Chiral XY chain in the potential 0.3(1 − cos x) + 0.8(1 − cos 2x)

An infinite classical chain has planar spins at angles xᵢ, and H = Σ [W(xᵢ₊₁ − xᵢ) + V(xᵢ)], with W(d) = 1 − cos(d − a) and V(x) = 0.3(1 − cos x) + 0.8(1 − cos 2x). Bound the least energy per site, E₀, over all configurations and mean twists, for a = 35°, 60°, 90°, 115°, 140° and 165°.

Bounds are rounded outwards (lower ones down, upper ones up) after allowing for numerical error, so even a round value can move by one in the last place. Gaps come from the printed bounds.

Give the link from x to y the energy W(y − x) + (V(x) + V(y))/2 + u(y) − u(x). For any bounded u the last two terms telescope, so the cheapest link bounds E₀ from below. The symmetry (x, y) → (−y, −x) allows an odd u, so take u = Σ bₘ sin mx, with m = 1 to n. A linear program chooses the bₘ, and interval arithmetic on a refined grid, with a bound on the curvature between its points, proves each minimum. By periodicity only |y − x − a| ≤ π matters.

For a = 35°, the trial state, from a search of periodic ones, has every x = 0°. It gives E₀ ≤ 0.18085, while states with mean steps of 51.4° and 60° lie 321% and 333% higher (such comparisons use unrounded energies, and omit rivals with periods over 7 sites, which can lie closer or slightly lower). With u = 0 a cheapest link runs from about −9° to 9°, and changes sin x by 0.31, which a chain cannot do on average. Percentages are relative to the upper bound.

n | bₘ | lower bound | gap
0 | – | 0.0864 | 52%
1 | 0.58 | 0.18083 | 0.011%

For a = 60°, the trial state has every x = 0°. It gives E₀ ≤ 0.50001, while states with mean steps of 60° and 51.4° lie 50% and 54% higher. With u = 0 a cheapest link runs from about −16° to 16°, and changes sin x by 0.55.

n | bₘ | lower bound | gap
0 | – | 0.250 | 50%
1 | 0.496 | 0.4518 | 9.6%
2 | 0.639, 0.110 | 0.49989 | 0.024%

For a = 90°, the trial state takes x = −23.7°, 23.7°, 152.1°, 207.9° and repeats 360° further on, a mean step of 90°. It gives E₀ ≤ 0.81700, while states with mean steps of 72° and 102.9° lie 2.4% and 2.6% higher. With u = 0 a cheapest link runs from about −24° to 24°, and changes sin x by 0.81. A step is skipped if the linear program's unrounded optimum gains under 0.1% on the step before.

n | bₘ | lower bound | gap
0 | – | 0.547 | 33%
1 | 0.31 | 0.7712 | 5.6%
2 | – | gains under 0.1% | –
3 | 0.0231, 0.0034, 0.1317 | 0.81031 | 0.82%
5 | not listed | 0.81647 | 0.065%

For a = 115°, the trial state takes x = 27.9°, 180°, 332.1° and repeats 360° further on, a mean step of 120°. It gives E₀ ≤ 0.75440, while states with mean steps of 144° and 154.3° lie 5.9% and 8.9% higher. With u = 0 a cheapest link runs from about 16° to 159°, and changes sin x by 0.083.

n | bₘ | lower bound | gap
0 | – | 0.576 | 24%
1 | 0.05 | 0.578 | 23%
2 | 0.2006, −0.1865 | 0.7426 | 1.6%
3 | – | gains under 0.1% | –
5 | not listed | 0.75432 | 0.011%

For a = 140°, the trial state takes x = 0°, 180° and repeats 360° further on, a mean step of 180°. It gives E₀ ≤ 0.53396, while states with mean steps of 154.3° and 144° lie 18% and 25% higher. With u = 0 a cheapest link runs from about 10° to 168°.

n | bₘ | lower bound | gap
0 | – | 0.406 | 24%
1 | 0.03 | 0.407 | 24%
2 | 0, −0.32 | 0.53395 | 0.0019%

For a = 165°, the trial state takes x = 0°, 180° and repeats 360° further on, a mean step of 180°. It gives E₀ ≤ 0.33408, while states with mean steps of 154.3° and 144° lie 65% and 91% higher. With u = 0 a cheapest link runs from about 4° to 175°.

n | bₘ | lower bound | gap
0 | – | 0.3151 | 5.7%
1 | – | gains under 0.1% | –
2 | 0, −0.13 | 0.33407 | 0.0030%

The lower bounds took 4 s.